Which orbitals give the best lower bound from a few operators: one C–C π bond and one C–H σ bond of propadienone

Propadienone (C₃H₂O, SMILES C=C=C=O, with its heavy atoms numbered from the left). Bond lengths in Å: C1–C2 1.31; C1–H6 1.08. We keep 4 electrons in 4 localized RHF/cc-pVDZ orbitals, and freeze the other 24. Filled in the mean field: 1 = σ(C1–H6), 2 = π(C1–C2). Empty: 3 = π*(C1–C2), 4 = σ*(C1–H6).

Let a_p and b_p remove an up and a down electron from orbital p, and E_pq = a_p†a_q + b_p†b_q. Then H = Σ h_pq E_pq + ½ Σ (pq|rs) (E_pq E_rs − δ_qr E_ps) is defined by these rounded integrals, with h_pq = h_qp and (pq|rs) = (qp|rs) = (rs|pq). Any others are set to zero. That can drop small repulsion integrals, apart from their mean field, which we add to h. With that and the rounding, this H is only a model of the active space. Energies are in millihartree.
h11 = −2103, h22 = −1553, h33 = −1349, h44 = −1194, h14 = −131, h23 = −167
(11|11) = 704, (11|22) = 344, (11|33) = 417, (11|44) = 642, (22|22) = 436, (22|33) = 451, (22|44) = 341, (33|33) = 508, (33|44) = 412, (44|44) = 639
(12|12) = 14, (13|13) = 28, (14|14) = 153, (23|23) = 127, (24|24) = 9, (34|34) = 20
(11|14) = 10, (11|23) = 105, (22|14) = 65, (22|23) = −25, (33|14) = 93, (33|23) = 16, (44|14) = −4, (44|23) = 100
(12|13) = 19, (12|24) = 9, (12|34) = 14, (13|24) = 13, (13|34) = 21, (14|23) = 34, (24|34) = 13

E₀ is the lowest energy of this finite-basis H for 4 electrons with total spin 0. ⟨H⟩ is linear in the moments γ_pq = ⟨E_pq⟩ and Γ(pq|rs) = ⟨E_pq E_rs⟩ − δ_qr γ_ps, the spin-free one- and two-electron reduced density matrices (RDMs). As H is real, we can take the state to be real, with γ_pq = γ_qp and Γ(pq|rs) = Γ(rs|pq) = Γ(qp|sr). Minimizing ⟨H⟩ over all values of the moments that meet a chosen set of necessary conditions is a semidefinite program, and gives a lower bound (the variational 2-RDM method, or bootstrap).

Our operators are the excitations E_pq, the triplet excitations M_pq = √6 b_p†a_q, the singlet pairs S_pq = b_q a_p + b_p a_q, the triplet pairs T_pq = √6 a_q a_p, the hole pairs S† and T†, and c_p = √2 a_p and c†. The square roots only clear fractions. Averaging a state over all directions of its spin leaves γ and Γ unchanged, so we always do so, for trial states too. Then γ and Γ determine the averages of our operators' products. Normal ordering gives
⟨E_pq†E_rs⟩ = δ_pr γ_qs + Γ(qp|rs)
⟨M_pq†M_rs⟩ = 3δ_pr γ_qs − Γ(qp|rs) − 2Γ(qs|rp)
⟨S_pq†S_rs⟩ = Γ(pr|qs) + Γ(ps|qr)
⟨T_pq†T_rs⟩ = Γ(pr|qs) − Γ(ps|qr)
For holes, add 2δ_pq w_rs + 2δ_rs w_pq − δ_ps w_rq − δ_rq w_ps to each Γ(pq|rs), where w = δ − γ.

The N-representability conditions that we impose are:
- Sum rules, two for the number of electrons and one for the total spin: Σ γ_pp = 4, Σ_r Γ(pq|rr) = 3γ_pq and Σ_r Γ(pr|rq) = 0.
- Box bounds: 0 ≤ γ_pp ≤ 2, 0 ≤ Γ(pp|qq) ≤ 4, and any other γ is within ±1 and Γ within ±2.
- ⟨A†A⟩ ≥ 0 for each single operator A above.
- The square O†O has ⟨O†O⟩ ≥ 0 for every real combination O of the operators in a chosen basis, so that their moment matrix ⟨A†B⟩ is positive semidefinite. It has a block for each type of operator, and the constant 1 counts as type E. Complete blocks give the P (S, T), Q (S†, T†) and G (E, M) conditions.

This H is small enough to diagonalize, so we do that first. To make a trial state, we take the main kets of the exact lowest state, and optimize and round their amplitudes. This trial state, which we don't normalize, gives an upper bound. In its kets, pq creates the singlet pair a_p†b_q† + a_q†b_p†, and pp creates a_p†b_p†.
ψ = 200|11 22⟩ − 33|11 33⟩ − 17|22 44⟩ + 3|11 23⟩ + 3|12 34⟩ − 3|22 33⟩ + 3|33 44⟩ − |14 23⟩
Its energy is U ≈ −4860.892, and its correlation energy, counted from its first ket, is 37. The orbitals hold 1.98, 1.95, 0.06 and 0.02 electrons, each rounded separately. By the gap we mean U minus the lower bound, and by a gain or loss a rise or fall of the lower bound. We also solve with complete blocks beforehand, and use that bound and E₀ to judge our progress and decide when to stop.

We start with an empty basis. The bound is then −7974.

A complete block is the same condition in any orbitals, but a few operators are not, and nor are the box bounds. We add up to 25 operators in these orbitals, and then start again in atom-centred orbitals that span the same space. To set that budget, we made a first run in each set of orbitals, not shown here. Each could go past 13 operators while its gap was still large, but had to stop once it had 25 or more. They added 26 and 25 respectively. We took the smallest number, but at least 13. At each step we look for single operators or small groups that would rule out the current minimizer, and shortlist them, mainly by cheap estimates that use ψ. We try each candidate by solving again, and keep the one that raises the bound most per operator. Those that we show or work through are picked afterwards: the winner, and a sample that favours large gains and violations. Choices are made before rounding, and ties or very near ties are broken arbitrarily. Gains, losses and computed bounds follow from the rounded gaps, so a very small gain or loss shows as zero. Moments, matrix entries, weights and other diagnostics are each rounded from unrounded values, so they can disagree in the last digits, or show as zero when small. Numbers are computed in floating point unless they are called proved. Proved bounds are rounded outwards, and the windows between them come from the printed numbers, as do percentages. By the minimizer we mean the optimal moments, taken near their analytic centre if they aren't unique.

The dual solution is a certificate: it writes ⟨H⟩ as the bound plus nonnegative terms, such as weighted squares. A term's slack is its value in ψ, so the slacks add up to the gap and show where the bound, or ψ, falls short. In a tight certificate, an operator's square can therefore have a large weight only if the operator nearly annihilates ψ. A certificate's split into squares isn't unique, so squares that we quote in different places can come from different splits. In tables, O combines the new operators, and perhaps some already in the basis, so that its square has a negative average at the minimizer.

Step 1. The gap is 3113. We try 22 candidates, and show 8.
Terms with most slack, taking at most one from each block: 153(2 + Γ(14|14)) has 280; 127(2 − Γ(22|23)) has 250.
The off-diagonal moments that lower the minimizer's energy most, relative to ψ, are Γ(11|23) = −2 (0.05 in ψ; coefficient 210 in ⟨H⟩, counting every term with this moment), Γ(23|44) = −2 (0.00 in ψ; coefficient 200 in ⟨H⟩), Γ(14|33) = −2 (0.00 in ψ; coefficient 186 in ⟨H⟩) and Γ(14|14) = −2 (−0.17 in ψ; coefficient 153 in ⟨H⟩).
add | O | ⟨O†O⟩ | in ψ | gain
M11, M14, M23, M44 | M14 − M23 + 0.8 M11 + 0.8 M44 | −50 | 0.2 | 1464
M14, M22, M23 | M14 − M22 − M23 | −36 | 0.1 | 882
M14, M22, M23, M33 | M14 − M23 − 0.8 M22 − 0.8 M33 | −50 | 0.2 | 1608
M14, M23, M44 | M14 − M23 + M44 | −36 | 0.2 | 627
S12, S13, S24, S34 | S13 + S24 + S34 + 0.9 S12 | −44 | 1.5 | 1575
S13, S24, S34 | S13 + S24 + S34 | −24 | 0.1 | 875
S12†, S13† | S12† + S13† | −8.0 | 0.02 | 352
S12†, S13†, S24†, S34† | S12† + S13† + S24† + 0.9 S34† | −44 | 1.5 | 1375
We keep M14, M22, M23 and M33. Since M23 puts an electron into the nearly full π(C1–C2), it nearly annihilates ψ, and its square averages to only 0.16 there. The new certificate has M23 in the square of M23 + 0.88 M22 + 0.63 M33 − 0.13 M14, with weight 54, and its cross terms with M23 supply all of the coefficient 28 of Γ(12|34) in ⟨H⟩.

Step 2. The gap is 1505. We try 22 candidates, and show 10.
(a) The minimizer has Γ(14|32) = −2 (0.01 in ψ; coefficient 68 in ⟨H⟩), Γ(14|23) = −2 (−0.05 in ψ; coefficient 68 in ⟨H⟩), Γ(23|23) = −2 (−0.32 in ψ; coefficient 127 in ⟨H⟩), γ22 = 2, γ33 = 0, γ44 = 0, Γ(14|41) = 0 and Γ(23|32) = 0. For O = E14 + E23 + 0.7 E32,
⟨O†O⟩ = [γ44 + Γ(14|41)] + [γ33 + Γ(23|32)] + 0.49[γ22 + Γ(23|32)] + 2Γ(14|32) + 1.4Γ(14|23) + 1.4Γ(23|23) = 0.00 + 0.00 + 0.98 − 4.00 − 2.80 − 2.80 = −8.62, against 0.53 in ψ.
Adding E14, E23 and E32 would constrain Γ(23|23), Γ(14|23) and Γ(14|32), whose box-bound terms have slack 213 + 133 + 109 = 455. They gain 455.
(b) The minimizer has Γ(14|14) = −2 (−0.17 in ψ; coefficient 153 in ⟨H⟩), γ11 = 2 and Γ(11|44) = 0. For O = M14 − 0.6 M41,
⟨O†O⟩ = [3γ44 − 2Γ(11|44) − Γ(14|41)] + 0.36[3γ11 − 2Γ(11|44) − Γ(14|41)] + 3.6Γ(14|14) = 0.00 + 2.16 − 7.20 = −5.04, against 1.6 in ψ.
Adding M41 would constrain Γ(14|14), Γ(14|23), Γ(14|33), Γ(13|24) and Γ(14|22), whose box-bound terms have slack 280 + 133 + 81 + 51 + 7 = 552. It gains 358.
Gains from other candidates: E14 and E41 → 276; M11 → 90; M12 and M34 → 78; M32 → 307; M44 → 90; S11, S23 and S44 → 415; S22 and S33 → 228; S11† and S44† → 288.
We keep M41, which moves an electron from σ(C1–H6) to σ*(C1–H6) and flips its spin. To see why M14 and M41 go together, note that M14|22 44⟩ = −M41|11 22⟩. These kets have amplitudes −17 and 200 in ψ, so they cancel in M14 − 0.085 M41. Its square averages to 0.0013 in ψ, against 0.044 for M14 alone. The new certificate has M41 in the square of M14 + 0.25 M23 − 0.17 M41 + 0.07 M22 + …, with weight 148, and its cross terms with M41 supply all of the coefficient 153 of Γ(14|14) in ⟨H⟩.

Step 3. The gap is 1147. We try 22 candidates, and show 12.
Terms with most slack: 127(2 + Γ(23|23)) has 213; 54(2 + Γ(14|32)) has 109; 55(2 + Γ(14|23)) has 107.
(a) The minimizer has Γ(13|43) = −2 (0.00 in ψ; coefficient 42 in ⟨H⟩), Γ(12|42) = −2 (0.00 in ψ; coefficient 18 in ⟨H⟩), Γ(23|23) = −2 (−0.32 in ψ; coefficient 127 in ⟨H⟩), Γ(11|44) = 0, Γ(14|41) = 0, Γ(22|22) = 1.91 and Γ(33|33) = 0. For O = S14 + S33 + 0.7 S22,
⟨O†O⟩ = [Γ(11|44) + Γ(14|41)] + 2Γ(33|33) + 0.98Γ(22|22) + 4Γ(13|43) + 2.8Γ(12|42) + 2.8Γ(23|23) = 0.00 + 0.00 + 1.87 − 8.00 − 5.60 − 5.60 = −17.33, against 1.1 in ψ.
Adding S14, S22 and S33 would constrain Γ(23|23), Γ(13|43) and Γ(12|42), whose box-bound terms have slack 213 + 84 + 36 = 333. They gain 339.
(b) The minimizer has Γ(23|23) = −2 (−0.32 in ψ; coefficient 127 in ⟨H⟩). For A = S22† and B = S33†,
⟨A†A⟩ = 4 − 4γ22 + 2Γ(22|22) = 0
⟨A†B⟩ = 2Γ(23|23) = −4, ⟨B†B⟩ = 4 − 4γ33 + 2Γ(33|33) = 3.83
So O = A + 0.6B has ⟨O†O⟩ = −3.4, against 0.74 in ψ.
Adding S22† and S33† would constrain Γ(23|23), whose box-bound term has slack 213. They gain 221.
(c) The minimizer has γ22 = 1.96, γ33 = 0.04, Γ(22|33) = 0 and Γ(23|32) = 0. For O = M23 − 0.6 M32,
⟨O†O⟩ = [3γ33 − 2Γ(22|33) − Γ(23|32)] + 0.36[3γ22 − 2Γ(22|33) − Γ(23|32)] + 3.6Γ(23|23) = 0.12 + 2.12 − 7.20 = −4.96, against 1.1 in ψ.
Adding M32 would constrain Γ(23|23), Γ(14|32) and Γ(14|23), whose box-bound terms have slack 213 + 109 + 107 = 429. It gains 225.
Gains from other candidates: E14 and E23 → 105; E14, E23 and E32 → 401; E23 and E32 → 203; M11 → 88; M12, M24 and M34 → 143; M12 and M34 → 78; M44 → 88; S11†, S14† and S23† → 235; S14† and S23† → 104.
We keep M32, which moves an electron from π(C1–C2) to π*(C1–C2) and flips its spin. Note that M23|11 33⟩ = −M32|11 22⟩. These kets have amplitudes −33 and 200 in ψ, so they cancel in M23 − 0.17 M32. Its square averages to 0.0015 in ψ, against 0.16 for M23 alone. The new certificate has M32 in the square of M23 + 0.37 M22 + 0.29 M33 − 0.18 M32 + …, with weight 117, and its cross terms with M32 supply all of the coefficient 127 of Γ(23|23) in ⟨H⟩.

Step 4. The gap is 922. We try 22 candidates, and show 9.
Off the diagonal, the energy is lowered most by Γ(14|33) = −2 (0.00 in ψ; coefficient 186 in ⟨H⟩), Γ(11|23) = −1.61 (0.05 in ψ; coefficient 210 in ⟨H⟩), Γ(14|32) = −2 (0.01 in ψ; coefficient 68 in ⟨H⟩) and Γ(14|23) = −2 (−0.05 in ψ; coefficient 68 in ⟨H⟩).
add | O | ⟨O†O⟩ | in ψ | gain
E14, E23 | E14 + E23 | −3.8 | 0.09 | 102
E14, E23, E32, E44 | E14 − E44 + 0.9 E23 + 0.6 E32 | −15 | 0.4 | 273
E14, E23, E44 | E14 + E23 − E44 | −12 | 0.1 | 176
M11 | M11 − M14 | −11 | <0.1 | 86
M12, M24 | M12 − M24 | −12 | <0.1 | 36
M44 | M14 + M44 | −11 | <0.1 | 86
S11, S14, S23, S33 | S14 + 0.8 S11 + 0.8 S23 + 0.8 S33 | −27 | 2.5 | 367
S11†, S14†, S23† | S11† + S14† + S23† | −24 | <0.1 | 235
S14†, S23† | S14† + S23† | −8.0 | <0.01 | 104
We keep S11, S14, S23 and S33. The new certificate has S11 in the square of S23 + 0.74 S14 + 0.74 S33 + 0.17 S11, with weight 55, and its cross terms with S11 supply all of the coefficient 38 of Γ(12|13) in ⟨H⟩.

Step 5. The gap is 555. We try 22 candidates, and show 10.
Terms with most slack: 54(2 + Γ(14|32)) has 109; 55(2 + Γ(14|23)) has 107; 30(2 + Γ(14|33)) has 60.
(a) The minimizer has Γ(24|34) = −2 (0.00 in ψ; coefficient 26 in ⟨H⟩), Γ(22|33) = 0.00, Γ(23|32) = 0.00 and Γ(44|44) = 0. For O = S23 + S44,
⟨O†O⟩ = [Γ(22|33) + Γ(23|32)] + 2Γ(44|44) + 4Γ(24|34) = 0.00 + 0.00 − 8.00 = −8.00, against 0.03 in ψ.
Adding S44 would constrain Γ(24|34) and Γ(34|34), whose box-bound terms have slack 52 + 40 = 92. It gains 104.
(b) The minimizer has Γ(14|32) = −2 (0.01 in ψ; coefficient 68 in ⟨H⟩), Γ(14|23) = −2 (−0.05 in ψ; coefficient 68 in ⟨H⟩), γ22 = 1.84, γ33 = 0.16, γ44 = 0.09, Γ(14|41) = 0.00 and Γ(23|23) = −0.45. For O = E14 + 0.8 E23 + 0.5 E32,
⟨O†O⟩ = [γ44 + Γ(14|41)] + 0.64[γ33 + Γ(23|32)] + 0.25[γ22 + Γ(23|32)] + 1.6Γ(14|32) + Γ(14|23) + 0.8Γ(23|23) = 0.09 + 0.10 + 0.46 − 3.20 − 2.00 − 0.36 = −4.91, against 0.25 in ψ.
Adding E14, E23 and E32 would constrain Γ(14|32) and Γ(14|23), whose box-bound terms have slack 109 + 107 = 216. They gain 198.
(c) The minimizer has Γ(24|43) = 1.72 (0.00 in ψ; coefficient 26 in ⟨H⟩) and Γ(23|44) = 2 (0.00 in ψ; coefficient 200 in ⟨H⟩). For O = M23 + M44,
⟨O†O⟩ = [3γ33 − 2Γ(22|33) − Γ(23|32)] + [3γ44 − 3Γ(44|44)] − 2[Γ(23|44) + 2Γ(24|43)] = 0.48 + 0.27 − 10.88 = −10.13, against 0.2 in ψ.
Adding M44 would constrain Γ(23|44), whose box-bound term has slack 20. It gains 34.
Gains from other candidates: E14 and E32 → 83; E24 and E43 → 48; M11 → 34; M12 and M21 → 28; M24 and M43 → 52; T13 and T24 → 89; T14† and T23† → 4.
We keep S44, which takes a singlet pair from σ*(C1–H6). Note that S44|22 44⟩ = S11|11 22⟩. These kets have amplitudes −17 and 200 in ψ, so they cancel in S44 + 0.085 S11. Its square averages to 0.00002 in ψ, against 0.029 for S44 alone. The new certificate has S44 in the square of S44 + 0.14 S11 − 0.06 S14 + 0.06 S23 + …, with weight 108, and its cross terms with S44 supply all of the coefficient 26 of Γ(24|34) in ⟨H⟩.

Steps 6 to 14, showing only what we keep:
step | gap | add | O | ⟨O†O⟩ | in ψ | gain
6 | 451 | S22 | S14 + S22 + S44 | −12 | 3.9 | 73
7 | 378 | E14, E23, E32 | E14 + 0.8 E23 + 0.5 E32 | −4.9 | 0.25 | 204
8 | 173.5 | E33 | E14 + E33 | −3.9 | 0.12 | 87.5
9 | 86.0 | M11 | M11 − M23 | −12 | 0.2 | 35.3
10 | 50.7 | E41 | E14 + 0.8 E23 + 0.3 E41 + 0.2 E32 | −0.12 | 0.081 | 9.3
11 | 41.4 | M12, M13, M21 | M12 − 0.9 M21 − 0.4 M13 | −12 | 0.2 | 24.3
12 | 17.11 | M24 | M13 − M24 | −4.0 | 0.01 | 4.59
13 | 12.52 | M31 | M13 + 0.8 M24 − 0.1 M31 | −0.10 | 0.032 | 2.35
14 | 10.17 | S22†, S33† | S22† + 0.2 S33† | −0.036 | 0.0047 | 1.98

With 25 operators added, the bound is −4869.08 and the gap is 8.19.

The sum-of-squares certificate for the conditions that we chose, rounded to rational numbers and verified in exact arithmetic, proves E₀ ≥ −4869.09. These are some of its main squares:
weight | operator | slack
343 | E14 + 0.11 E41 + 0.07 E32 + 0.07 E23 + … | 1.3
91 | S22† + 0.17 S33† | 0.005
55 | M23 + 0.81 M22 − 0.15 M32 − 0.06 M41 + … | 0.7
Note that E14|22 44⟩ = E41|11 22⟩. These kets have amplitudes −17 and 200 in ψ, so they cancel in E14 + 0.085 E41. Its square averages to 0.0012 in ψ, against 0.016 for E14 alone.

With the trial state, we have proved −4869.09 ≤ E₀ ≤ −4860.89, a window of 8.20, or 22% of ψ's correlation energy. Our earlier diagonalization gave E₀ ≈ −4861.02, so the lower bound is off by 8.07 and the upper by 0.13.

Now take atom-centred orbitals. In terms of the first set of orbitals χ, they are:
1 = sp(C1→H6) ≈ 0.75χ1 + 0.66χ4
2 = s(H6) ≈ 0.66χ1 − 0.75χ4
3 = p(C1) ≈ 0.65χ2 + 0.76χ3
4 = p(C2) ≈ 0.76χ2 − 0.65χ3
The integrals are rounded afresh, so E₀ may change a little:
h11 = −1840, h22 = −1457, h33 = −1601, h44 = −1300, h12 = −430, h34 = −123
(11|11) = 818, (11|22) = 504, (11|33) = 600, (11|44) = 314, (22|22) = 799, (22|33) = 371, (22|44) = 229, (33|33) = 588, (33|44) = 331, (44|44) = 595
(12|12) = 16, (13|13) = 64, (14|14) = 2, (23|23) = 4, (34|34) = 7
(11|12) = 4, (11|34) = −30, (22|12) = 28, (22|34) = −12, (33|12) = −11, (33|34) = −22, (44|12) = −7, (44|34) = −15
(13|14) = −8, (13|23) = 2

As before, we first diagonalize H, solve with complete blocks, and make a trial state:
ψ = 100|12 34⟩ + 94|11 34⟩ + 86|11 44⟩ + 81|12 44⟩ + 70|22 34⟩ + 59|12 33⟩ + 54|11 33⟩ + 54|22 44⟩ + 45|22 33⟩ + 5|13 24⟩ − 5|33 44⟩
Its energy is U ≈ −4855.606, and its correlation energy, counted from the determinant of its most occupied natural orbitals, is 37. The orbitals hold 1.13, 0.87, 0.89 and 1.11 electrons.

With the same starting basis, the bound is −5692.

Step 1. The gap is 836. We try 22 candidates, and show 10.
Terms with most slack: 64(2 + Γ(13|13)) has 127; 48(2 + Γ(12|22)) has 116.
(a) The minimizer has Γ(12|22) = −2 (0.41 in ψ; coefficient 56 in ⟨H⟩), γ11 = 1, γ12 = 1, γ22 = 1, Γ(11|22) = 1, Γ(12|21) = 1 and Γ(22|22) = 0. For O = S22† + 0.8 S12†,
⟨O†O⟩ = [4 − 4γ22 + 2Γ(22|22)] + 0.64[2 − γ11 − γ22 + Γ(11|22) + Γ(12|21)] + 1.6[2Γ(12|22) − 2γ12] = 0.00 + 1.28 − 9.60 = −8.32, against 0.04 in ψ.
Adding S12† and S22† would constrain Γ(12|22) and γ12, whose box-bound terms have slack 116 + 22 = 138. They gain 140.
(b) The minimizer has Γ(12|22) = −2 (0.41 in ψ; coefficient 56 in ⟨H⟩) and Γ(23|23) = −2 (−0.01 in ψ; coefficient 4 in ⟨H⟩). For A = S22†, B = S12† and C = S33†,
⟨A†A⟩ = 4 − 4γ22 + 2Γ(22|22) = 0
⟨A†B⟩ = −2γ12 + 2Γ(12|22) = −6, ⟨B†B⟩ = 2 − γ11 − γ22 + Γ(11|22) + Γ(12|21) = 2
⟨A†C⟩ = 2Γ(23|23) = −4, ⟨B†C⟩ = 2Γ(13|23) = −4, ⟨C†C⟩ = 4 − 4γ33 + 2Γ(33|33) = 0
So O = A + 0.9B + 0.9C has ⟨O†O⟩ = −23, against 0.7 in ψ.
Adding S12†, S22† and S33† would constrain Γ(12|22), γ12, Γ(23|23) and Γ(13|23), whose box-bound terms have slack 116 + 22 + 8 + 8 = 154. They gain 156.
(c) For O = M21 − 0.8 M22,
⟨O†O⟩ = [3γ11 − 2Γ(11|22) − Γ(12|21)] + 0.64[3γ22 − 3Γ(22|22)] − 1.6[3γ12 − 3Γ(12|22)] = 0.00 + 1.92 − 14.40 = −12.48, against 0.1 in ψ.
Adding M21 and M22 would constrain Γ(12|22) and γ12, whose box-bound terms have slack 116 + 22 = 138. They gain 127.
Gains from other candidates: E11 and E44 → 63; M12, M43 and M44 → 40; M13, M23 and M32 → 40; M14 and M31 → 31; M43 and M44 → 29; S11 and S33 → 128; S11† and S33† → 128.
We keep S12† and S22†. The operator S12† + 0.9 S22† puts an electron into the bonding combination of sp(C1→H6) and s(H6), φ1 + 0.9φ2 (where φ_p is orbital p), which already holds 1.98 electrons. So its square averages to only 0.019 in ψ, against 1.2 for S12† alone. The new certificate has S12† in the square of S22† + 0.15 S12†, with weight 79, and its cross terms with S12† supply 48 of the coefficient 56 of Γ(12|22) in ⟨H⟩.

Step 2. The gap is 696. We try 22 candidates, and show 12.
(a) The minimizer has Γ(11|12) = −1.85 (0.56 in ψ; coefficient 8 in ⟨H⟩), γ11 = 1.01, γ12 = 1, γ22 = 0.99, Γ(11|11) = 0.02, Γ(11|22) = 0.99 and Γ(12|21) = 0.99. For O = S11† + 0.8 S12†,
⟨O†O⟩ = [4 − 4γ11 + 2Γ(11|11)] + 0.64[2 − γ11 − γ22 + Γ(11|22) + Γ(12|21)] + 1.6[2Γ(11|12) − 2γ12] = 0.00 + 1.27 − 9.12 = −7.85, against 0.01 in ψ.
Adding S11† would constrain Γ(12|12) and γ12, whose box-bound terms have slack 38 + 21 = 59. It gains 89.
(b) The minimizer has Γ(11|12) = −1.85 (0.56 in ψ; coefficient 8 in ⟨H⟩) and Γ(13|13) = −2 (−0.01 in ψ; coefficient 64 in ⟨H⟩). For A = S11†, B = S12† and C = S33†,
⟨A†A⟩ = 4 − 4γ11 + 2Γ(11|11) = 0
⟨A†B⟩ = −2γ12 + 2Γ(11|12) = −5.70, ⟨B†B⟩ = 2 − γ11 − γ22 + Γ(11|22) + Γ(12|21) = 1.98
⟨A†C⟩ = 2Γ(13|13) = −4, ⟨B†C⟩ = 2Γ(13|23) = −4, ⟨C†C⟩ = 4 − 4γ33 + 2Γ(33|33) = 0
So O = A + 0.9B + 0.9C has ⟨O†O⟩ = −22, against 0.7 in ψ.
Adding S11† and S33† would constrain Γ(13|13), Γ(12|12), γ12, Γ(23|23) and Γ(13|23), whose box-bound terms have slack 127 + 38 + 21 + 8 + 8 = 202. They gain 231, and separately they gain 89 and 16.
Gains from other candidates: E11 and E44 → 67; E13, E14 and E31 → 101; M11 and M12 → 55; M13 and M31 → 64; M43 and M44 → 29; S11 and S22 → 32; S11 and S33 → 127; S11 and S34 → 29; S13 and S14 → 42; S33† → 16.
We keep S11† and S33†. The new certificate has S33† in the square of S11† + 0.78 S33† + 0.06 S12† + 0.06 S22†, with weight 21, and its cross terms with S33† supply all of the coefficient 64 of Γ(13|13) in ⟨H⟩.

Step 3. The gap is 465. We try 22 candidates, and show 11.
Terms with most slack: the square of S22† + 0.34 S11† + 0.25 S12† + 0.2 S33† with weight 64 has 72; the square of S44† with weight 114 has 54.
(a) The minimizer has Γ(13|14) = 2 (0.01 in ψ; coefficient −16 in ⟨H⟩), γ11 = 1.02, γ44 = 1.02, Γ(13|31) = 0 and Γ(14|41) = −1.02. For O = E14 − 0.8 E31,
⟨O†O⟩ = [γ44 + Γ(14|41)] + 0.64[γ11 + Γ(13|31)] − 1.6Γ(13|14) = 0.00 + 0.65 − 3.20 = −2.55, against 0.88 in ψ.
Adding E14 and E31 would constrain Γ(13|14), whose box-bound term has slack 32. They gain 29.
(b) The minimizer has Γ(14|14) = −2 (−0.01 in ψ; coefficient 2 in ⟨H⟩), Γ(11|11) = 0.17 and Γ(44|44) = 0.04. For O = S11† + S44†,
⟨O†O⟩ = [4 − 4γ11 + 2Γ(11|11)] + [4 − 4γ44 + 2Γ(44|44)] + 4Γ(14|14) = 0.26 + 0.00 − 8.00 = −7.74, against 1.0 in ψ.
Adding S44† would constrain Γ(34|34) and Γ(14|14), whose box-bound terms have slack 16 + 4 = 20. It gains 18.
(c) The minimizer has Γ(13|41) = 2 (−0.53 in ψ; coefficient −16 in ⟨H⟩), Γ(11|34) = 2 (1.06 in ψ; coefficient −60 in ⟨H⟩), Γ(11|44) = 2.04 (1.28 in ψ) and Γ(11|33) = 0. For O = M41 + 0.8 M31,
⟨O†O⟩ = [3γ11 − 2Γ(11|44) − Γ(14|41)] + 0.64[3γ11 − 2Γ(11|33) − Γ(13|31)] − 1.6[2Γ(11|34) + Γ(13|41)] = 0.00 + 1.96 − 9.60 = −7.64, against 0.14 in ψ.
Adding M31 and M41 would constrain Γ(11|34) and Γ(13|41), whose box-bound terms have slack 34 + 13 = 47. They gain 68.
Gains from other candidates: E13 and E41 → 29; E32 and E42 → 29; E33, E34 and E43 → 33; M11, M43 and M44 → 27; M33 and M43 → 23; M43 and M44 → 26; S11, S33 and S34 → 57; S34† → 44.
We keep S34†, which puts a singlet pair into p(C1) and p(C2). The new certificate has S34† in the square of S11† + 0.87 S33† − 0.26 S34†, with weight 15, and its cross terms with S34† supply all of the coefficient −16 of Γ(13|14) in ⟨H⟩.

Step 4. The gap is 421. We try 22 candidates, and show 10.
(a) The minimizer has Γ(13|41) = 2 (−0.53 in ψ; coefficient −16 in ⟨H⟩), Γ(11|34) = 2 (1.06 in ψ; coefficient −60 in ⟨H⟩), Γ(11|44) = 2 (1.28 in ψ), γ11 = 1.02, Γ(11|33) = 0.04, Γ(13|31) = −0.02 and Γ(14|41) = −1. For O = M41 + 0.8 M31,
⟨O†O⟩ = [3γ11 − 2Γ(11|44) − Γ(14|41)] + 0.64[3γ11 − 2Γ(11|33) − Γ(13|31)] − 1.6[2Γ(11|34) + Γ(13|41)] = 0.06 + 1.92 − 9.60 = −7.62, against 0.14 in ψ.
Adding M31 and M41 gains 71.
(b) The minimizer has Γ(13|41) = 2 (−0.53 in ψ; coefficient −16 in ⟨H⟩) and Γ(11|33) = 0.04 (0.98 in ψ). For A = T13† and B = T14†,
⟨A†A⟩ = 6 − 3γ11 − 3γ33 + Γ(11|33) − Γ(13|31) = 0
⟨A†B⟩ = −3γ34 + Γ(11|34) − Γ(13|41) = −3, ⟨B†B⟩ = 6 − 3γ11 − 3γ44 + Γ(11|44) − Γ(14|41) = 2.95
So O = A + 0.6B has ⟨O†O⟩ = −2.5, against 0.40 in ψ.
Adding T13† and T14† gains 26.
Gains from other candidates: E11, E34 and E43 → 45; E11, E34 and E44 → 90; E11 and E44 → 51; E13 and E14 → 28; M11 and M34 → 24; M14 and M41 → 4; S13 and S14 → 43; S44† → 35.
We keep M31 and M41. The operator M31 + 1.1 M41 puts an electron into the bonding combination of p(C1) and p(C2), φ3 + 1.1φ4, which already holds 1.95 electrons. So its square averages to only 0.20 in ψ, against 1.9 for M31 alone. The new certificate has M31 in the square of M41 + 0.25 M31, with weight 35, and its cross terms with M31 supply −36 of the coefficient −60 of Γ(11|34) in ⟨H⟩.

Step 5. The gap is 350. We try 22 candidates, and show 9.
Slack in each block or other part of the certificate, leaving out any that rounds to zero: box bounds 119, single operators 133, M 27, S† 71.
(a) The minimizer has Γ(11|44) = 2 (1.28 in ψ), Γ(44|44) = 0 (0.46 in ψ), γ11 = 1.07, γ44 = 1 and Γ(11|11) = 0.19. For O = E44 − 0.9 E11,
⟨O†O⟩ = [γ44 + Γ(44|44)] + 0.81[γ11 + Γ(11|11)] − 1.8Γ(11|44) = 1.00 + 1.02 − 3.60 = −1.58, against 0.64 in ψ.
Adding E11 and E44 gains 48.
(b) The minimizer has Γ(12|22) = 0.74 (0.41 in ψ; coefficient 56 in ⟨H⟩), Γ(22|22) = 0 (0.29 in ψ), Γ(11|22) = 0.93 and Γ(12|21) = 0.85. For O = S22 − 0.6 S12,
⟨O†O⟩ = 2Γ(22|22) + 0.36[Γ(11|22) + Γ(12|21)] − 2.4Γ(12|22) = 0.00 + 0.64 − 1.78 = −1.14, against 0.02 in ψ.
Adding S12 and S22 gains 56.
(c) The minimizer has Γ(22|33) = 1.89 (0.79 in ψ), γ22 = 0.96, γ33 = 0.97 and Γ(33|33) = 0. For O = E22 − E33,
⟨O†O⟩ = [γ22 + Γ(22|22)] + [γ33 + Γ(33|33)] − 2Γ(22|33) = 0.96 + 0.97 − 3.78 = −1.85, against 0.70 in ψ.
Adding E22 and E33 gains 32.
Gains from other candidates: E22, E33 and E34 → 52; M14 → 5; S33, S34 and S44 → 37; S44† → 24; T13 and T23 → 17; T14† and T24† → 17.
We keep S12 and S22. The operator S12 − 1.1 S22 takes an electron from the antibonding combination of sp(C1→H6) and s(H6), φ1 − 1.1φ2, which holds only 0.018 electrons. So its square averages to only 0.055 in ψ, against 1.2 for S12 alone. The new certificate has S12 in the square of S22 − 0.52 S12, with weight 82.

Step 6. The gap is 293.9. We try 22 candidates, and show 10.
Off the diagonal, the energy is lowered most by Γ(33|34) = 1.45 (0.39 in ψ; coefficient −44 in ⟨H⟩), Γ(34|44) = 2 (0.55 in ψ; coefficient −30 in ⟨H⟩), Γ(11|34) = 1.49 (1.06 in ψ; coefficient −60 in ⟨H⟩) and Γ(12|33) = 2 (0.87 in ψ; coefficient −22 in ⟨H⟩).
add | O | ⟨O†O⟩ | in ψ | gain
E11, E44 | E44 − 0.9 E11 | −1.4 | 0.64 | 52.8
E22, E33, E34 | E33 − 0.9 E22 − 0.9 E34 | −6.7 | 1.0 | 39.9
M14 | M14 − M41 | −12 | 2.8 | 4.3
M23, M24 | M23 − 0.9 M24 | −12 | 0.2 | 13.4
M32 | M41 − 0.7 M32 + 0.5 M31 | −0.31 | 1.7 | 0.0
S11 | S11 − 0.7 S12 | −1.1 | 0.09 | 20.8
S33, S34, S44 | S44 + 0.9 S33 − 0.8 S34 | −16 | 0.5 | 45.5
S34, S44 | S44 − 0.8 S34 | −5.2 | 0.01 | 11.9
S44† | S11† + S44† | −7.9 | 1.0 | 24.0
T13, T23 | T13 − 0.8 T23 | −4.4 | 0.17 | 11.9
We keep E11 and E44. Note that E44|12 34⟩ = E11|12 34⟩. So this ket of ψ is annihilated by E44 − E11. Its square averages to 0.70 in ψ, against 1.6 for E44 alone. The new certificate has E11 in the square of E44 − 0.83 E11, with weight 49.

Steps 7 to 18, showing only what we keep:
step | gap | add | O | ⟨O†O⟩ | in ψ | gain
7 | 241.1 | S44† | S11† + S44† | −7.9 | 1.0 | 22.8
8 | 218.3 | M34, M44 | M34 + 0.6 M44 | −2.6 | 0.12 | 63.7
9 | 154.6 | M33 | M33 + 0.8 M34 + 0.7 M44 | −5.6 | 1.9 | 28.7
10 | 125.9 | E12 | E11 − 0.8 E12 − 0.7 E44 | −1.8 | 0.34 | 25.9
11 | 100.0 | S33 | S33 + 0.8 S22 − 0.7 S12 | −3.1 | 0.50 | 21.6
12 | 78.4 | E21 | E44 − 0.7 E12 − 0.6 E21 | −0.69 | 0.42 | 15.8
13 | 62.6 | M12 | M12 − 0.8 M33 | −3.5 | 2.1 | 10.6
14 | 52.0 | M11, M43 | M11 − M43 − 0.9 M34 | −6.7 | 1.8 | 24.0
15 | 28.01 | E22 | E21 − 0.9 E44 − 0.8 E22 + 0.6 E11 | −0.40 | 0.28 | 9.06
16 | 18.95 | S11 | S11 − 0.9 S12 + 0.6 S33 | −0.36 | 0.18 | 7.44
17 | 11.51 | S34 | S11 + S33 − 0.9 S12 − 0.8 S34 | −0.95 | 0.055 | 3.77
18 | 7.74 | M21 | M11 + M21 − 0.9 M33 + 0.9 M34 | −1.3 | 0.03 | 1.70

With 25 operators added, the bound is −4861.65 and the gap is 6.04.

The sum-of-squares certificate for the conditions that we chose, rounded to rational numbers and verified in exact arithmetic, proves E₀ ≥ −4861.65. These are some of its main squares:
weight | operator | slack
126 | E11 − 0.84 E12 − 0.81 E22 + 0.68 E21 + … | 0.7
96 | S12† + 0.75 S22† + 0.36 S11† + 0.09 S33† + … | 0.7
56 | M33 + 0.82 M43 − 0.79 M34 + 0.13 M21 + … | 1.2

With the trial state, we have proved −4861.65 ≤ E₀ ≤ −4855.60, a window of 6.05, or 16% of ψ's correlation energy. Our earlier diagonalization gave E₀ ≈ −4855.65, so the lower bound is off by 6.00 and the upper by 0.05.

Each set of orbitals has its own trial state, and complete blocks would leave them gaps of 1.711 and 1.662. So to compare them, we give how far each gap is above that:
operators added, at most | localized orbitals | atom-centred orbitals
0 | 3111 | 834
5 | 1145 | 419
10 | 553 | 292.2
15 | 171.8 | 124.2
20 | 39.7 | 50.3
25 | 6.48 | 4.38